Bosons with frustrated hopping on the stacked kagome lattice at filling 1

Each site of the infinite stacked kagome lattice (kagome layers directly above one another) holds any number of bosons, n = b†b. A site has 4 in-plane bonds and 2 interlayer bonds.
H = Σ_in-plane K_ij + ¼ Σ_interlayer K_ij + Σ u_i, with K_ij = b_i†b_j + h.c. and u = 5n(n − 1).
Bound e, the lowest energy per site at mean density ⟨n⟩ = 1.

Bounds and percentage ranges are rounded outwards (lower ends down, upper ends up). Gaps and other percentages come from the printed numbers.

Anderson's bound writes H as a sum of overlapping cluster Hamiltonians h, each at least its lowest level. Single bonds need no chemical potential here. Each h conserves N = Σ n, so small N can be diagonalized (levels at or near the minimum are rounded down, to certified floors). For the tail of large N, h is bounded by a sum of one-site floors, since ±K_ij ≤ n_i + n_j.
An in-plane bond has h = K₁₂ + (2/9)(u₁ + u₂). On |0, 2⟩, |1, 1⟩, |2, 0⟩ it is [20/9, √2, 0; √2, 0, √2; 0, √2, 20/9]. For N = 0…2 the lowest levels are 0, −1, −1.1769. For whole n the floor is (10/9)n² − (19/9)n ≥ n − 2 on each end, so h ≥ N − 4, which is at least −1 from N = 3 on.
An interlayer bond has 1/4 times the h of an in-plane bond.
So e ≥ 2 × (−1.1769) − 0.2943 ≥ −2.649.

Trial states bound e from above. The best Gutzwiller product of one-site states that was found has probabilities P(0), P(1), … ≈ 0.090, 0.821, 0.088, 0.001, <0.001, … with |⟨b⟩| = 0.67; its phases are optimized over a 6-site cell. From its unrounded amplitudes, on-site energy 0.91637 and hopping −1.12336 give e ≤ −0.206. Products of clusters of 2 sites, holding 1/4 of the in-plane bonds, give −0.277. Those of 3 sites, holding 1/2 of the in-plane bonds, give −0.337.

In the table, a cluster's bonds first have equal weights within a class, each with its share of its ends. Then each u, n and bond gets its own weight. The chemical potential is optimized for every entry. Sectors up to the listed N (lower for a row's smaller clusters) are certified one by one. Gaps from the reweighted bounds to −0.337 are relative to T = 0.988, the size of the hopping energy in the cluster product.
clusters | sites | N ≤ | states in the largest sector | e ≥ (equal) | e ≥ (reweighted) | gap | seconds
bonds | 2, 2 | 24 | 25 | −2.648 | −2.648 | 234% | 0.3
pairs of adjacent bonds of one class | 3, 3 | 6 | 28 | −2.261 | −2.226 | 191% | 0.2
triangles + interlayer bonds | 3, 2 | 6 | 28 | −1.241 | −1.199 | 87% | 0.1
4-rings | 4 | 8 | 165 | −2.333 | −2.333 | 202% | 0.2

Once averaged over the lattice's symmetries, a state has the same ⟨n⟩, ⟨u⟩ and ⟨K⟩ throughout each class, and reweighting exploits that. The optimum of the equally weighted triangles + interlayer bonds has these uncertified averages:
part | averages | its best share of the class's u or K
α: 3 sites of degree 2 | ⟨n⟩ = 1.00, ⟨u⟩ = 0.52 | 0.76
3 in-plane bonds α–α | ⟨K⟩ = −0.70 | 1.00
β: 2 sites of degree 1 | ⟨n⟩ = 1.00, ⟨u⟩ = 1.29 | 0.24
1 interlayer bond β–β | ⟨K⟩ = −1.75 | 1.00
After reweighting, ⟨u⟩ = 0.59 on sites, ⟨K⟩ = −0.73 on in-plane bonds and ⟨K⟩ = −1.29 on interlayer bonds. Leaving the weights of n or of u unoptimized gives −1.199 or −1.241. With all weights free, also making equivalent sites agree on every P(n) up to n = 4 gives −1.190. Thus −1.190 ≤ e ≤ −0.337, and the Gutzwiller bound is too high by 13% to 100% of T.

With the hopping scaled by s, using reweighted triangles + interlayer bonds:
s | e ≥ | Gutzwiller e ≤ | its largest |⟨b⟩|
1/4 | −0.118 | 0.000 | 0
1/2 | −0.399 | 0.000 | 0
3/4 | −0.771 | −0.011 | 0.37
5/4 | −1.663 | −0.541 | 0.78
3/2 | −2.154 | −0.949 | 0.83
2 | −3.191 | −1.889 | 0.89
As e is concave in s, the true hopping energy at s = 1 is at least (−3.191 + 0.337)/1 = −2.854 and at most (−0.337 + 0.118)/0.75 = −0.292.